Sobolev-type inequalities for a quadratic-plus-quartic potential on the line

(a) A particle on the line has H = −d²/dx² + V with V = x⁴/4 + 9x² (ħ²/2m = 1). E₀ is its lowest energy. Bound E₀ from below by integrals over the classically allowed region.
(b) As in (a), with V = x⁴ + 9x².
(c) As in (a), with V = 9x⁴ + 9x².

Bounds are rounded outwards (lower ones down, upper ones up), and integrals are rounded up. Gaps and percentages come from the rounded numbers as printed.

(a) The ground state has no node, so work among even states. By symmetry all formulas are written for x > 0.

On the line, a well −v binds with energy at most κ², where κ^(2p − 1) = Cₚ∫vᵖ, C₁ = 1/2, C₂ = 3/16 and C₃ = 5/36 (Keller's sharp form of Sobolev's inequality). V increases, so with μ = V(R) it is at least μ − v, where v = μ − V on |x| < R and 0 elsewhere.

With x = Rs, μ − V = a(1 − s⁴) + b(1 − s²), where a = R⁴/4 and b = 9R². With Iₚ = ∫vᵖ over (0, R), E₀ ≥ μ − (2CₚIₚ)^(2/(2p − 1)).

I₁ = R(4a/5 + 2b/3) = R⁵/5 + 6R³. At R = 0.5, with each term rounded up, that is at most 0.0063 + 0.75 = 0.7563, so E₀ ≥ (1/4)·0.5⁴ + 9·0.5² − (0.7563)² > 1.69363.

I₂ = R(32a²/45 + 128ab/105 + 8b²/15) = 2R⁹/45 + 96R⁷/35 + 216R⁵/5. At R = 0.9, with each term rounded up, that is at most 0.02 + 1.32 + 25.51 = 26.85, so E₀ ≥ (1/4)·0.9⁴ + 9·0.9² − ((3/8)·26.85)^(2/3) > 2.79118.

I₃ = R(128a³/195 + 1984a²b/1155 + 32ab²/21 + 16b³/35) = 2R¹³/195 + 372R¹¹/385 + 216R⁹/7 + 11664R⁷/35. At R = 1, with each term rounded up, that is at most 0.1 + 1 + 30.9 + 333.3 = 365.3, so E₀ ≥ 1/4 + 9 − ((5/18)·365.3)^(2/5) > 2.90343.

Upper bound. The mean energy of any trial state is at least E₀. The state ψ = e^(−ax²/2) has ⟨xⁿ⁺²⟩/⟨xⁿ⟩ = (n + 1)/(2a), and kinetic energy a/2. So ⟨H⟩ = a/2 + 3/(16a²) + 9/(2a), which has a minimum near a = 3.04, and a = 3 gives E₀ ≤ 3/2 + 1/48 + 3/2 = 145/48 < 3.02084.

So 2.90343 ≤ E₀ ≤ 3.02084, a gap of 3.9% of the zero-point energy. Numerically (uncertified) E₀ ≈ 3.020508. On the same scale the lower bounds 1.69363, 2.79118 and 2.90343 miss it by 44%, 7.6% and 3.9%, and the upper by 0.011%.

(b) With x = Rs, μ − V = a(1 − s⁴) + b(1 − s²), where a = R⁴ and b = 9R².

I₁ = R(4a/5 + 2b/3) = 4R⁵/5 + 6R³. At R = 0.5, with each term rounded up, that is at most 0.025 + 0.75 = 0.775, so E₀ ≥ 0.5⁴ + 9·0.5² − (0.775)² = 2739/1600 > 1.7118.

I₂ = R(32a²/45 + 128ab/105 + 8b²/15) = 32R⁹/45 + 384R⁷/35 + 216R⁵/5. At R = 0.9, with each term rounded up, that is at most 0.28 + 5.25 + 25.51 = 31.04, so E₀ ≥ 0.9⁴ + 9·0.9² − ((3/8)·31.04)^(2/3) > 2.8099.

I₃ = R(128a³/195 + 1984a²b/1155 + 32ab²/21 + 16b³/35) = 128R¹³/195 + 5952R¹¹/385 + 864R⁹/7 + 11664R⁷/35. At R = 1, with each term rounded up, that is at most 0.7 + 15.5 + 123.5 + 333.3 = 473, so E₀ ≥ 1 + 9 − ((5/18)·473)^(2/5) > 2.9624.

Upper bound. The state ψ = e^(−ax²/2) has ⟨xⁿ⁺²⟩/⟨xⁿ⟩ = (n + 1)/(2a), and kinetic energy a/2. So ⟨H⟩ = a/2 + 3/(4a²) + 9/(2a), which has a minimum near a = 3.15, and a = 16/5 gives E₀ ≤ 8/5 + 75/1024 + 45/32 = 15767/5120 < 3.0795.

So 2.9624 ≤ E₀ ≤ 3.0795, a gap of 3.8% of the zero-point energy. Numerically (uncertified) E₀ ≈ 3.07859. On the same scale the lower bounds 1.7118, 2.8099 and 2.9624 miss it by 44%, 8.7% and 3.8%, and the upper by 0.030%.

(c) With x = Rs, μ − V = a(1 − s⁴) + b(1 − s²), where a = 9R⁴ and b = 9R².

I₁ = R(4a/5 + 2b/3) = 36R⁵/5 + 6R³. At R = 0.5, with each term rounded up, that is at most 0.225 + 0.75 = 0.975, so E₀ ≥ 9·0.5⁴ + 9·0.5² − (0.975)² = 2979/1600 > 1.8618.

I₂ = R(32a²/45 + 128ab/105 + 8b²/15) = 288R⁹/5 + 3456R⁷/35 + 216R⁵/5. At R = 0.8, with each term rounded up, that is at most 7.74 + 20.71 + 14.16 = 42.61, so E₀ ≥ 9·0.8⁴ + 9·0.8² − ((3/8)·42.61)^(2/3) > 3.1024.

I₃ = R(128a³/195 + 1984a²b/1155 + 32ab²/21 + 16b³/35) = 31104R¹³/65 + 482112R¹¹/385 + 7776R⁹/7 + 11664R⁷/35. At R = 0.9, with each term rounded up, that is at most 122 + 393 + 431 + 160 = 1106, so E₀ ≥ 9·0.9⁴ + 9·0.9² − ((5/18)·1106)^(2/5) > 3.3098.

Upper bound. The state ψ = e^(−ax²/2) has ⟨xⁿ⁺²⟩/⟨xⁿ⟩ = (n + 1)/(2a), and kinetic energy a/2. So ⟨H⟩ = a/2 + 27/(4a²) + 9/(2a), which has a minimum near a = 3.97, and a = 4 gives E₀ ≤ 2 + 27/64 + 9/8 = 227/64 < 3.5469.

A more flexible state does better. Take ψ = (1 + 7x²/8)φ with φ = e^(−21x²/8), so that ψ′/φ = −147x³/32 − 7x/2. Averaging over the normalized φ², ⟨xⁿ⁺²⟩/⟨xⁿ⟩ = 2(n + 1)/21, so ⟨x²⟩ = 2/21, ⟨x⁴⟩ = 4/147, ⟨x⁶⟩ = 40/3087 and ⟨x⁸⟩ = 80/9261. Then
  norm = ⟨49x⁴/64 + 7x²/4 + 1⟩ = 1/48 + 1/6 + 1 = 19/16
  kinetic = ⟨21609x⁶/1024 + 1029x⁴/32 + 49x²/4⟩ = 35/128 + 7/8 + 7/6 = 889/384
  potential = ⟨441x⁸/64 + 1449x⁶/64 + 99x⁴/4 + 9x²⟩ = 5/84 + 115/392 + 33/49 + 6/7 = 2215/1176
and E₀ ≤ (889/384 + 2215/1176)/(19/16) = 79001/22344 < 3.5357.

So 3.3098 ≤ E₀ ≤ 3.5357, a gap of 6.4% of the zero-point energy. Numerically (uncertified) E₀ ≈ 3.53434. On the same scale the lower bounds 1.8618, 3.1024 and 3.3098 miss it by 47%, 12% and 6.4%, and the upper bounds 3.5469 and 3.5357 by 0.36% and 0.038%.